A rational local energy for a quadratic-plus-sextic potential in three dimensions

(a) A particle in three dimensions has H = −∇² + V with V = r⁶/4 + r²/4 (ħ²/2m = 1). E₀ is its lowest energy. Bound E₀ by Barta's inequality, with a polynomial factor in the positive function, and by a trial state.
(b) As in (a), with V = r⁶/4 + r²/2.

Bounds are rounded outwards (lower ones down, upper ones up). Gaps and percentages come from the rounded numbers as printed.

(a) The ground state has no node, so work among radial states. Here ∇²ψ = ψ″ + 2ψ′/r, with weight r².

If ψ > 0 and U = Hψ/ψ, the energy of any gψ is ∫ψ²(g′² + Ug²) with the same weight, so E₀ ≥ inf U.

Take ψ = φ = e^(−r²/2). Then
  ψ′/φ = −r
  ∇²ψ/φ = r² − 3
  U = r⁶/4 − 3r²/4 + 3
  U − 5/2 = r⁶/4 − 3r²/4 + 1/2 = (r² − 1)²(r²/4 + 1/2) ≥ 0
so E₀ ≥ 5/2 = 2.5.

Take ψ = (1 + 2r²/5)φ with φ = e^(−9r²/10). Then
  ψ′/φ = −18r³/25 − r
  ∇²ψ/φ = 162r⁴/125 − 9r²/5 − 3
  U = (r⁸/10 + r⁶/4 − 299r⁴/250 + 41r²/20 + 3)/(1 + 2r²/5)
  (2r² + 5)(U − 29/10) = r⁸/2 + 5r⁶/4 − 299r⁴/50 + 89r²/20 + 1/2 = r²(r² − 4/3)²(r²/2 + 31/12) + (1/50)(r² − 5)² + 31r²/540 ≥ 0
so E₀ ≥ 29/10 = 2.9.

Take ψ = (1 + 7r²/10 + r⁴/3)φ with φ = e^(−4r²/3). Then
  ψ′/φ = −8r⁵/9 − 8r³/15 − 19r/15
  ∇²ψ/φ = 64r⁶/27 − 24r⁴/5 + 32r²/45 − 19/5
  U = (r¹⁰/12 + 7r⁸/40 − 55r⁶/27 + 199r⁴/40 − 83r²/180 + 19/5)/(1 + 7r²/10 + r⁴/3)
  (10r⁴ + 21r² + 30)(U − 19/6) = 5r¹⁰/2 + 21r⁸/4 − 550r⁶/9 + 1411r⁴/12 − 241r²/3 + 19 = (r² − 9/5)²[(r² − 2/3)²(5r²/2 + 9239/972) + 8(r² − 34/81)² + 1510/6561] + 19r⁸/243 + 313r⁶/3645 ≥ 0
so E₀ ≥ 19/6 > 3.166.

Upper bound. The mean energy of any trial state is at least E₀. The state ψ = e^(−ar²/2) has ⟨rⁿ⁺²⟩/⟨rⁿ⟩ = (n + 3)/(2a), and kinetic energy 3a/2. So ⟨H⟩ = 3a/2 + 105/(32a³) + 3/(8a), which has a minimum near a = 1.64, and a = 3/2 gives E₀ ≤ 9/4 + 35/36 + 1/4 = 125/36 < 3.473.

A more flexible state does better. Take ψ = (1 + r²)φ with φ = e^(−5r²/4), so that ψ′/φ = −5r³/2 − r/2. Averaging over the normalized φ², ⟨rⁿ⁺²⟩/⟨rⁿ⟩ = (n + 3)/5, so ⟨r²⟩ = 3/5, ⟨r⁴⟩ = 3/5, ⟨r⁶⟩ = 21/25, ⟨r⁸⟩ = 189/125 and ⟨r¹⁰⟩ = 2079/625. Then
  norm = ⟨r⁴ + 2r² + 1⟩ = 3/5 + 6/5 + 1 = 14/5
  kinetic = ⟨25r⁶/4 + 5r⁴/2 + r²/4⟩ = 21/4 + 3/2 + 3/20 = 69/10
  potential = ⟨r¹⁰/4 + r⁸/2 + r⁶/2 + r⁴/2 + r²/4⟩ = 2079/2500 + 189/250 + 21/50 + 3/10 + 3/20 = 1536/625
and E₀ ≤ (69/10 + 1536/625)/(14/5) = 1671/500 = 3.342.

So 3.166 ≤ E₀ ≤ 3.342, a gap of 5.3% of the zero-point energy. Numerically (uncertified) E₀ ≈ 3.3176. On the same scale the lower bounds 2.500, 2.900 and 3.166 miss it by 25%, 13% and 4.6%, and the upper bounds 3.473 and 3.342 by 4.7% and 0.74%.

(b) Take ψ = φ = e^(−2r²/3). Then
  ψ′/φ = −4r/3
  ∇²ψ/φ = 16r²/9 − 4
  U = r⁶/4 − 23r²/18 + 4
  U − 23/8 = r⁶/4 − 23r²/18 + 9/8 = (r² − 4/3)²(r²/4 + 11/18) + (1/18)(r² − 5/6)² ≥ 0
so E₀ ≥ 23/8 = 2.875.

Take ψ = (1 + 3r²/8)φ with φ = e^(−15r²/16). Then
  ψ′/φ = −45r³/64 − 9r/8
  ∇²ψ/φ = 675r⁴/512 − 45r²/32 − 27/8
  U = (3r⁸/32 + r⁶/4 − 579r⁴/512 + 61r²/32 + 27/8)/(1 + 3r²/8)
  (3r² + 8)(U − 19/6) = 3r⁸/4 + 2r⁶ − 579r⁴/64 + 23r²/4 + 5/3 = r²(r² − 4/3)²(3r²/4 + 4) + (55/192)(r² − 392/165)² + 74/1485 ≥ 0
so E₀ ≥ 19/6 > 3.166.

Take ψ = (1 + 7r²/10 + r⁴/4)φ with φ = e^(−13r²/10). Then
  ψ′/φ = −13r⁵/20 − 41r³/50 − 6r/5
  ∇²ψ/φ = 169r⁶/100 − 1209r⁴/500 − 49r²/50 − 18/5
  U = (r¹⁰/16 + 7r⁸/40 − 263r⁶/200 + 346r⁴/125 + 37r²/25 + 18/5)/(1 + 7r²/10 + r⁴/4)
  (5r⁴ + 14r² + 20)(U − 171/50) = 5r¹⁰/4 + 7r⁸/2 − 263r⁶/10 + 1913r⁴/50 − 457r²/25 + 18/5 = (r² − 8/5)²[(242/45)(r² − 45/88)² + 5r⁶/4 + 191r⁴/90] + 43r⁴/800 + 3r²/10 ≥ 0
so E₀ ≥ 171/50 = 3.42.

Upper bound. The state ψ = e^(−ar²/2) has ⟨rⁿ⁺²⟩/⟨rⁿ⟩ = (n + 3)/(2a), and kinetic energy 3a/2. So ⟨H⟩ = 3a/2 + 105/(32a³) + 3/(4a), which has a minimum near a = 1.68, and a = 5/3 gives E₀ ≤ 5/2 + 567/800 + 9/20 = 2927/800 < 3.659.

A more flexible state does better. Take ψ = (1 + r²)φ with φ = e^(−5r²/4), so that ψ′/φ = −5r³/2 − r/2. Averaging over the normalized φ², ⟨rⁿ⁺²⟩/⟨rⁿ⟩ = (n + 3)/5, so ⟨r²⟩ = 3/5, ⟨r⁴⟩ = 3/5, ⟨r⁶⟩ = 21/25, ⟨r⁸⟩ = 189/125 and ⟨r¹⁰⟩ = 2079/625. Then
  norm = ⟨r⁴ + 2r² + 1⟩ = 3/5 + 6/5 + 1 = 14/5
  kinetic = ⟨25r⁶/4 + 5r⁴/2 + r²/4⟩ = 21/4 + 3/2 + 3/20 = 69/10
  potential = ⟨r¹⁰/4 + r⁸/2 + 3r⁶/4 + r⁴ + r²/2⟩ = 2079/2500 + 189/250 + 63/100 + 3/5 + 3/10 = 3897/1250
and E₀ ≤ (69/10 + 3897/1250)/(14/5) = 6261/1750 < 3.578.

So 3.420 ≤ E₀ ≤ 3.578, a gap of 4.4% of the zero-point energy. Numerically (uncertified) E₀ ≈ 3.5591. On the same scale the lower bounds 2.875, 3.166 and 3.420 miss it by 19%, 11% and 3.9%, and the upper bounds 3.659 and 3.578 by 2.8% and 0.53%.